Boundary terms in a cluster bound for the infinite-U Hubbard model on a chain with triangles, hexagons and four sites per cell at n = 1/4

Spin-½ electrons move on an infinite one-dimensional lattice with sites A, B, C and D in each cell, and the operators c are projected so that no site is doubly occupied. Each cell's bonds, with the far end's cell offset in brackets, are of five types:
  α: A–B
  β: A–D, B–D
  γ: C–D
  δ: B–A(1)
  ζ: C–C(1)
Each site has three bonds.

  H = −Σ_bonds t T_ij,

with T_ij = Σ_σ (c†_iσ c_jσ + h.c.) and n_i = n_i↑ + n_i↓. Here t = −1. There are n = 1/4 electrons per site, or 1 per cell, and e is the ground-state energy per site.

Take the cluster A0 B0 C0 D0 A1 C1, with sites numbered 1 to 6 in that order. Sites are named by position, so B1 is site B of cell 1. Which equalities between the means of equivalent operators raise its lower bound on e most, starting from equal weights?

Bounds are rounded outwards (lower ones down, upper ones up). Gaps and percentages come from the printed numbers.

Averaging a ground state over the lattice's symmetries keeps its energy and gives equivalent terms equal means. The equivalent sites are A ~ B. So if a cluster operator h has the same total coefficient, for each type of term, as one cell of H − μ Σ n_i, then 4e − μ = ⟨h⟩, which is at least the lowest level λ of h over all sectors of particle number and Sᶻ. Each bound has its own best μ, and a cluster's means refer to a mixture of the lowest states of h with the right density. The cluster has the bonds α 12, β 14 24, γ 34, δ 25, ζ 36. Equal weights give
  h = (T_12 + T_14 + T_24 + T_25 + T_34 + T_36) − μ[(2/3)(n_1 + n_2 + n_5) + 0.5(n_3 + n_6) + n_4],
and e ≥ −0.6081 at μ ≈ −2.11. The largest sector has 90 states. Some of the means that should agree are (uncertified)
  T_14 −0.071, T_24 −0.255;
  n_1 0.145, n_2 0.361, n_5 0.165;
  n_3 0.472, n_6 0.261.

Upper bounds come from trial states. Uncorrelated sites, filled at random, have energy 0. A Fermi sea with one fixed spin direction on each site (a net spin of 0.12 per site) gives e ≤ −0.5125. Matrix-product states of bond dimension 16 and 40 give e ≤ −0.5124 and −0.5125, the last with Sᶻ = 1/2 per cell. A gap is the distance from a lower bound to −0.5125, relative to the energy 0.5125 gained over the uncorrelated sites.

If operators F and G are equivalent in the lattice, a multiple of F − G may be added to h, and the best one forces ⟨F⟩ = ⟨G⟩. For the five types of operator whose means disagree most, among simple ones on up to three orbitals, imposing just the most violated relation gives
  n_2 − n_1, with mean 0.216: e ≥ −0.5985;
  n_3 − n_6, with mean 0.211: e ≥ −0.5996;
  T_23 − T_56, with mean 0.187: e ≥ −0.6041;
  T_14 − T_24, with mean 0.184: e ≥ −0.6054;
  n_5 T_36 − n_2 T_36, with mean 0.124: e ≥ −0.6014.
Each step below makes such trials and keeps the best, reoptimizing all coefficients. An arrow is a translation, and ~ another symmetry.
step | F | G | their sites | ⟨F⟩, ⟨G⟩ before | both after | lower bound | its rise as a share of the starting gap
1 | n_2 | n_1 | B0 ~ A0 | 0.361, 0.145 | 0.263 | −0.5985 | 10%
2 | n_3 | n_6 | C0 → C1 | 0.476, 0.254 | 0.382 | −0.5889 | 10%
3 | n_1 | n_5 | A0 → A1 | 0.268, 0.139 | 0.225 | −0.5828 | 6.4%
4 | T_13 | T_56 | A0 C0 → A1 C1 | 0.259, 0.105 | 0.188 | −0.5810 | 1.9%
5 | T_35 | T_26 | C0 A1 ~ B0 C1 | −0.181, −0.205 | −0.192 | −0.5810 | 0%
6 | T_24 | T_14 | B0 D0 ~ A0 D0 | −0.116, −0.134 | −0.125 | −0.5809 | 0.1%
7 | T_23 | T_13 | B0 C0 ~ A0 C0 | 0.199, 0.184 | 0.191 | −0.5809 | 0%

At step 3 the largest mismatch, 0.147 between T_13 and T_56, would have gained 0.0017, against 0.0061 for the one kept. Steps 4, 5 and 7 bring in operators that h did not contain. Rounded to three decimals, the final certificate, at μ = −1.971, adds to h
  0.652(n_2 − n_1) + 0.304(n_3 − n_6) + 0.348(n_1 − n_5) + 0.105(T_13 − T_56) + 0.019(T_35 − T_26) + 0.028(T_24 − T_14) + 0.019(T_23 − T_13).
With 0, 1, 2, … electrons the lowest levels are about 0.00, −0.352, −0.352, 0.17, 1.52, 3.84, 7.88. The proved minimum gives e ≥ [−0.3524 − 1.971]/4 ≥ −0.5809.

Optimizing the weights of H's terms imposes 4 relations and gives −0.5826. Whole families, with S_i the spin at i and S_ij = ½ c†_i σ c_j + h.c. (σ being the Pauli matrices), add to that:
family | more relations | lower bound | share of that gap closed
+ T_ij | 3 | −0.5809 | 2.4%
+ n_k T_ij | 11 | −0.5816 | 1.4%
+ S_k·S_ij | 11 | −0.5817 | 1.3%
+ n_i n_j | 4 | −0.5822 | 0.6%
+ S_i·S_j | 4 | −0.5823 | 0.4%
+ the families on up to two orbitals together | 11 | −0.5809 | 2.4%
+ the families on up to three orbitals together | 47 | −0.5809 | 2.4%
The single families' largest mismatches at the optimized weights are T_13 0.244 against T_56 0.104; n_5 T_23 0.011 against n_2 T_56 −0.011; S_2·S_35 0.003 against S_5·S_26 −0.003; n_5 n_6 0.084 against n_1 n_3 0.071; S_5·S_6 0.021 against S_1·S_3 0.018.
The families n_k n_i n_j and n_k S_i·S_j, with 14 relations in all, gain next to nothing alone and have no row. The last row took <0.1 s from a warm start, and the seven chosen relations reach 100% of its gain over their starting point.

The gap 0.0684 of the best bound splits among the terms of H by the difference of their uncertified means:
term | coefficient per site | mean in the bound | in the best trial state | part of the gap
T_ij on α bonds | 0.25 | −0.366 | −0.315 | 0.013
T_ij on β bonds | 0.5 | −0.124 | −0.213 | −0.045
T_ij on γ bonds | 0.25 | −0.491 | −0.400 | 0.023
T_ij on δ bonds | 0.25 | −0.463 | −0.547 | −0.021
T_ij on ζ bonds | 0.25 | −0.754 | −0.362 | 0.098

Result: −0.5809 ≤ e ≤ −0.5125, a gap of 13%. The lower bound comes from step 7, as worked above.